Casimir inequalities for the spin-(½, 5/2, 5/2) Heisenberg chain with pendant triangles

Each cell n ∈ ℤ has spins aₙ, bₙ and cₙ of lengths ½, 5/2 and 5/2 (ħ = 1), and

H = Σₙ [−4 aₙ·aₙ₊₁ + aₙ·bₙ + aₙ·cₙ + 8 bₙ·cₙ].

Bound the ground-state energy per cell, e, in exact rationals by adding angular momenta.

Averaged over n, let x = ⟨aₙ·aₙ₊₁⟩, y = ⟨aₙ·bₙ + aₙ·cₙ⟩/2 and z = ⟨bₙ·cₙ⟩, so that e = −4x + 2y + 8z. A block here is two groups of spins, with one coupling inside each and one between them. The pairs in a group of total length A add up to [A(A + 1) − Σs(s + 1)]/2, and groups of lengths A ≥ B have a scalar product in [−B(A + 1), AB]. A block's lowest level, averaged over its images under the lattice's symmetries, is a linear inequality on the means, and a linear program combines these.

Single bonds give x ≤ 1/4, y ≥ −7/4 and z ≥ −35/4, so e ≥ −1 − 7/2 − 70 = −149/2 = −74.5.

Blocks of three spins:
- (a₁ + b₁ + c₁)² ≥ 3/4 (spin ½ or more) puts its three pairs' sum at or above (3/4 − 3/4 − 2×35/4)/2, so 2y + z ≥ −35/4 (the last optimum had −49/4).
Then e = −4x + (2y + z) + 7z ≥ −1 − 35/4 − 245/4 = −71. An optimal point is x = 1/4, y = 0, z = −35/4.

From above, take products of blocks in which two groups at full length are coupled to their least total spin. The projection theorem gives the moments, and a bond between blocks has their product. Periods of 1, 2 and 3 cells were searched.
- Single spins, repeated every cell: point a₁, c₁ up and b₁ down. Then x = 1/4, y = (−5/4 + 5/4)/2 = 0 and z = −25/4, so e ≤ −51.
- Pairs, repeated every cell: couple b₁ with c₁ to a singlet, so that ⟨b₁·c₁⟩ = −35/4; point a₁ up. Then x = 1/4, y = 0 and z = −35/4, so e ≤ −71.

The bounds meet: e = −71 exactly, and the last trial state is a ground state. Every ground state has z = −35/4, x = 1/4 and 2y + z = −35/4.

With coupling J on the z bonds, e = −4x + 2y + Jz. Other blocks then matter too:
- a₁·(b₁ + c₁) ≥ −½×(5 + 1), so y ≥ −3/2.
- With b₁ + c₁ of length 0, 1, 2, 3, 4 or 5, 10 a₁·(b₁ + c₁) + b₁·c₁ is at least −35/4, −71/4, −83/4, −91/4, −95/4 or −95/4, so 20y + z ≥ −95/4.
- With b₁ + c₁ of length 0, 1, 2, 3, 4 or 5, 8 a₁·(b₁ + c₁) + b₁·c₁ is at least −35/4, −63/4, −71/4, −75/4, −75/4 or −71/4, so 16y + z ≥ −75/4.
- With b₁ + c₁ of length 0, 1, 2, 3, 4 or 5, 6 a₁·(b₁ + c₁) + b₁·c₁ is at least −35/4, −55/4, −59/4, −59/4, −55/4 or −47/4, so 12y + z ≥ −59/4.
- With b₁ + c₁ of length 0, 1, 2, 3, 4 or 5, 4 a₁·(b₁ + c₁) + b₁·c₁ is at least −35/4, −47/4, −47/4, −43/4, −35/4 or −23/4, so 8y + z ≥ −47/4.

J | optimal x, y, z | e ≥
0 to 1/10 | 1/4, −3/2, 25/4 | −4 + (25/4)J
1/10 to 1/8 | 1/4, −5/4, 5/4 | −7/2 + (5/4)J
1/8 to 1/6 | 1/4, −1, −11/4 | −3 − (11/4)J
1/6 to 1/4 | 1/4, −3/4, −23/4 | −5/2 − (23/4)J
1/4 to 1 | 1/4, −1/2, −31/4 | −2 − (31/4)J
1 to 16 | 1/4, 0, −35/4 | −1 − (35/4)J

The trial state that gave −71 now has energy −1 − (35/4)J, so it is a ground state for 1 ≤ J ≤ 16.